Six quantum particles joined as a network of 12 bonds: bounds from springs

Six distinguishable particles of mass 1, except that number 6 has mass 10, move in the three-dimensional continuum at zero total momentum. They are bonded along 12, 13, 14, 15, 16, 23, 24, 25, 26, 34, 35, 36, and H = Σpᵢ²/2mᵢ + Σ_bonds v(r), with ħ = 1. Bound the ground-state energy E for v = −1/√r and v = r.

Bounds are rounded outwards (lower ones down, upper ones up), and the constants in their formulas in the safe direction. Percentages come from the printed numbers.

If the kinetic energy is at least Σap², with each p conjugate to its bond, then E is at least the sum of the lowest levels e(a) of ap² + v. The naive split divides each particle's 1/2m equally among its bonds. Any springs kr²/2 on the bonds give a split that wastes nothing: if their ground state has ⟨r²⟩ = (3/2)D on a bond, then a = kD²/2 and p = Σₗ⟨rₗ·r⟩pₗ/⟨r²⟩ (optimized Hall–Post). In the tables D, a and e are rounded down in turn, and sums count each bond of a row. For k = 1 the normal modes' z = ω² solve (z − 3)(z − 6)²(10z² − 63z + 45) = 0, and are 0.821, 3, 5.48, 6, 6, so Σω = ΣD ≈ 9.878.
bonds | naive a | D | a
12, 13, 23 | 1/10 + 1/10 = 1/5 | 0.81649 | 0.33332
14, 15, 24, 25, 34, 35 | 1/10 + 1/6 = 4/15 | 0.92638 | 0.42908
16, 26, 36 | 1/10 + 1/60 = 7/60 | 0.62340 | 0.19431

For v = −1/√r, scaling gives e(a) ≥ −0.438042/a^(1/3). The best springs obey k ∝ 1/D^(5/4), solved by iteration (0.06 s) and rounded.
bond | naive e | e at k = 1 | tuned k | D | a | e
12 (×3) | −0.7491 | −0.6318 | 0.62 | 1.0286 | 0.3279 | −0.6353
14 (×6) | −0.6806 | −0.5808 | 0.46 | 1.3007 | 0.3891 | −0.6001
16 (×3) | −0.8965 | −0.7563 | 1 | 0.7015 | 0.2460 | −0.6991
Summing over bonds gives E ≥ −9.0204 (naive), −7.6491 (k = 1) and −7.6038 (tuned k). Parabolas α + 0.134 kr²/2 that touch v lie above it, so envelope theory gives Σα + (3/2)Σω ≤ −10.4352 + 11.4125 × √0.134, and E ≤ −6.2575. A Gaussian with variances sD has ⟨H⟩ ≤ 2.8532/s − 10.213/s^(1/4), so E ≤ −7.3813 at s = 1.16. Write it as exp(−ρ²/4s). Any function of this hyperradius ρ sees at most −0.76086∇² − 19.670/√ρ in 15 dimensions, the operator that reproduces those terms, so E ≤ −7.4293. A sum of 50 Gaussians reaches −7.4870 (13 s).
Thus −7.6038 ≤ E ≤ −7.4870. Relative to the best upper bound, the three splits fall short by 20%, 2.2% and 1.6%, and the envelope misses by 16%. Tuning the springs closes 28% of the gap left at k = 1.

For v = r, scaling gives e(a) ≥ 2.3381 a^(1/3). The best springs obey k ∝ 1/√D, solved by iteration (0.04 s) and rounded.
bond | naive e | e at k = 1 | tuned k | D | a | e
12 (×3) | 1.367 | 1.62112 | 0.86 | 0.88045 | 0.33333 | 1.62114
14 (×6) | 1.504 | 1.76350 | 0.79 | 1.02816 | 0.41755 | 1.74756
16 (×3) | 1.142 | 1.35423 | 1 | 0.64701 | 0.20931 | 1.38822
Summing over bonds gives E ≥ 16.551 (naive), 19.50705 (k = 1) and 19.51344 (tuned k). Parabolas α + 1.02 kr²/2 that touch v lie above it, so envelope theory gives Σα + (3/2)Σω ≤ 6.904 + 13.630 × √1.02, and E ≤ 20.670. A Gaussian with variances sD has ⟨H⟩ ≤ 3.4073/s + 18.052 √s, so E ≤ 19.570 at s = 0.522. Functions of its hyperradius see at most −0.90862∇² + 4.7393 ρ in 15 dimensions, so E ≤ 19.556. A sum of 50 Gaussians reaches 19.541 (14 s).
Thus 19.51344 ≤ E ≤ 19.541. Relative to the best upper bound, the three splits fall short by 15%, 0.17% and 0.14%, and the envelope misses by 5.8%. Tuning the springs closes 19% of the gap left at k = 1.